Temple's bound with a proved gap for a 12-site piece of the triangular lattice in the Hubbard model

The sites, with one orbital each, lie on a triangular grid:

   1   2   3
 4   5       6   7
   8   9      10
        11  12

The 17 nearest-neighbour bonds are 1–2–3, 4–5, 6–7, 8–9, 11–12, 1–4, 1–5, 2–5, 3–6, 4–8, 5–8, 5–9, 6–10, 7–10, 9–11 and 10–12. The Hamiltonian is H = −t Σ hᵢⱼ + Σ εᵢnᵢ + U Σ nᵢ↑nᵢ↓, where hᵢⱼ = Σσ (c†ᵢσ cⱼσ + h.c.) hops along a bond. Here t = 1 and U = 2, so energies are in units of t. The site energy εᵢ is 1 on site 1, and 0 elsewhere.

With four electrons and total spin 1, this finite lattice model has 2,145 multiplets, with energies E₀ ≤ E₁ ≤ …. We bound E₀ from both sides, using only products of the Hamiltonian with vectors.

Bounds are rounded outwards: lower ones (including Temple's ρ) down, and upper ones (the mean energies) up. Differences and percentages come from the printed numbers.

Temple's inequality says that a state with mean energy m and variance σ² gives E₀ ≥ m − σ²/(ρ − m), provided that m < ρ ≤ E₁. It follows from ⟨(H − E₀)(H − ρ)⟩ ≥ 0. A Ritz value for E₁ is an upper bound, so it can't serve as ρ. But the repulsion is positive, so no level Eⱼ falls as U grows, and at U = 0 all are known. The one-electron levels are −3.1725, −2.3423, −1.5709, −0.8862, −0.4727, 0.2310, 0.5963, 1.1354, 1.5829, 1.6701, 1.9766 and 2.2522. Listing their occupations from the lowest up, the free triplets begin:

level | occupations | energy
E₀ | 211 | −10.2582
E₁ | 2101 | −9.5735
E₂ | 121 | −9.4280
E₃ | 21001 | −9.1600
E₄ | 2011 | −8.8021
E₅ | 1201 | −8.7433

So ρ = −9.574 is valid at U = 2. The trial states are Lanczos vectors grown from the free ground triplet, which has Σ⟨nᵢ↑nᵢ↓⟩ = 0.0128 + 0.0253 + 0.0030 + 0.0286 + 0.1030 + 0.0013 + 0.0003 + 0.0360 + 0.0334 + 0.0008 + 0.0046 + 0.0007 = 0.2498, and so m ≈ −10.2582 + 2×0.2498. The tridiagonal matrix begins with −9.76, −0.99, −3.69, −3.88, −3.38 on its diagonal and 0.87, 2.33, 2.72, 3.17 beside it. Lehmann's bound is Temple's for the vector of the same Krylov space that makes it highest. Widths are shares of the 0.0995 that m gains in all.

Lanczos steps | m ≥ E₀ | σ² | ρ − m | Temple | width | Lehmann | width
0 | −9.758 | 0.749 | 0.184 | −13.9 | 4163% | −13.9 | 4163%
1 | −9.843 | 0.0514 | 0.269 | −10.04 | 198% | −10.03 | 188%
2 | −9.852 | 0.0123 | 0.278 | −9.897 | 45% | −9.888 | 36%
3 | −9.855 | 0.00573 | 0.281 | −9.876 | 21% | −9.868 | 13%
4 | −9.8567 | 0.00249 | 0.2827 | −9.8656 | 8.9% | −9.8617 | 5.0%
6 | −9.85736 | 0.000537 | 0.28336 | −9.8593 | 1.9% | −9.85829 | 0.93%
8 | −9.857499 | 0.000081 | 0.283499 | −9.85779 | 0.29% | −9.85767 | 0.17%
10 | −9.8575216 | 0.0000266 | 0.2835216 | −9.857616 | 0.095% | −9.857561 | 0.040%
12 | −9.857529 | 0.0000077 | 0.283529 | −9.857557 | 0.028% | −9.857541 | 0.012%

Taking E₀ ≈ −9.857529, after one step the upper bound is off by 0.015 and Temple's by 0.18. The inequality allows the admixed states to sit at ρ, 0.284 above E₀, while their typical excitation energy σ²/(m − E₀) is 0.0514/0.015 ≈ 3.4. The numerical E₁ ≈ −9.161 in place of ρ would narrow Temple's last bracket by a factor of 2.46. Temple's last bound is −9.857557, and Lehmann's best gives −9.857541 ≤ E₀ ≤ −9.857529. This triplet is nondegenerate, with the next at least 0.283529 higher.